Counting the levels of FN¹⁵⁺ under −8 at R = 4

An electron in ℝ³ has H = −½Δ − 9/r_A − 7/r_B in atomic units, with A and B fixed 4 apart. How many states, not counting spin, lie below E = −8?

Intervals for energies are rounded outwards (lower ends down, upper ends up). The percentage comes from the printed numbers.

The united atom, of charge 16, has n < 4 there, or 1 + 4 + 9 = 14 states. Separate atoms, each shifted by the other charge over R, have 1 + 4 = 5 on A under −25/4 and 1 + 4 = 5 on B under −23/4. The classical phase space holds 8.49. None of this is a proof.

With ξ = (r_A+r_B)/4, η = (r_B−r_A)/4 and axial angular momentum ±m, 2r_Ar_B(H + 8) splits into
X = −∂(ξ²−1)∂ + m²/(ξ²−1) + 64(ξ²−1) − 64ξ and Y = −∂(1−η²)∂ + m²/(1−η²) + 64(1−η²) − 8η.
Its positive prefactor keeps the number of negative directions, so each pair of eigenvalues with αᵢ + βⱼ < 0 is one level under −8, whose united-atom name has l = j+m and n = i+l+1. On Laguerre and Legendre series X and Y are diagonal plus squares. Dropping all squares gives αᵢ ≥ 16(2i+m+1) − m²/4 − 76 and βⱼ ≥ l(l+1) − 8. Keeping the squares among the first N and L coefficients raises these floors, and setting the other coefficients to zero gives ceilings. That brackets the number of levels at each m:
N | L | m=0 | m=1 | m≥2 | states | time
0 | 0 | 0–16 | 0–10 | 0–6 | 0–48 | 1 ms
2 | 3 | 3–13 | 1–6 | 0–3 | 5–31 | 6 ms
3 | 5 | 4–10 | 2–3 | 0–1 | 8–18 | 7 ms
4 | 7 | 6–7 | 2 | 0 | 10–11 | 7 ms
5 | 9 | 6 | 2 | 0 | 10 | 9 ms

Here are the eigenvalues, each certified to a unit in its last place, and the last β with which each α has a negative sum. All of them grow with m, so the first empty m ends the list.
m = 0: α = −51.3, −23.2, 9.2, …; β = 7.5, 22.4, 36.1, 48.4, 58.6, …. −51.3 pairs up to 48.4 (1sσ to 4fσ); −23.2 pairs up to 22.4 (2sσ, 3pσ).
m = 1: α = −38.4, −8.0, …; β = 22.9, 36.7, 49.0, …. −38.4 pairs up to 36.7 (2pπ, 3dπ).
m = 2: α = −25.3, …; β = 38.3, …. No sum is negative.
That makes exactly 6 + 2×(2) = 10 states.

Compared with the united atom, 4fσ has sunk below −8 while 3sσ, 3pπ and 3dδ have risen above −8. The last level in is 3pσ, in [−8.16, −8.15], and the first out is 5gσ, in [−6.91, −6.90]. Phase space was 15% too low.

At R = 2, X's last terms become 16(ξ²−1) − 32ξ, and Y's 16(1−η²) − 4η.
m = 0: α = −27.74, −15.24, 1.52, …; β = 3.48, 10.26, 15.44, 20.77, 28.42, …. −27.74 pairs up to 20.77 (1sσ to 4fσ); −15.24 pairs up to 10.26 (2sσ, 3pσ).
m = 1: α = −22.8, −7.8, …; β = 10.8, 16.1, 21.2, 28.7, …. −22.8 pairs up to 21.2 (2pπ to 4fπ).
m = 2: α = −17.5, …; β = 18.0, …. No sum is negative.
That makes exactly 6 + 2×(3) = 12 states. From R = 4, the list gains 4fπ.

At R = 8, X's last terms become 256(ξ²−1) − 128ξ, and Y's 256(1−η²) − 16η.
m = 0: α = −99.1, −39.1, 25.1, …; β = 15.5, 46.5, 76.3, 105.1, …. −99.1 pairs up to 76.3 (1sσ to 3dσ); −39.1 pairs up to 15.5 (2sσ).
m = 1: α = −70.2, −8.0, …; β = 47.0, 76.9, …. −70.2 pairs up to 47.0 (2pπ).
m = 2: α = −41.1, …; β = 78.4, …. No sum is negative.
That makes exactly 4 + 2×(1) = 6 states. From R = 4, the list loses 3dπ, 3pσ and 4fσ.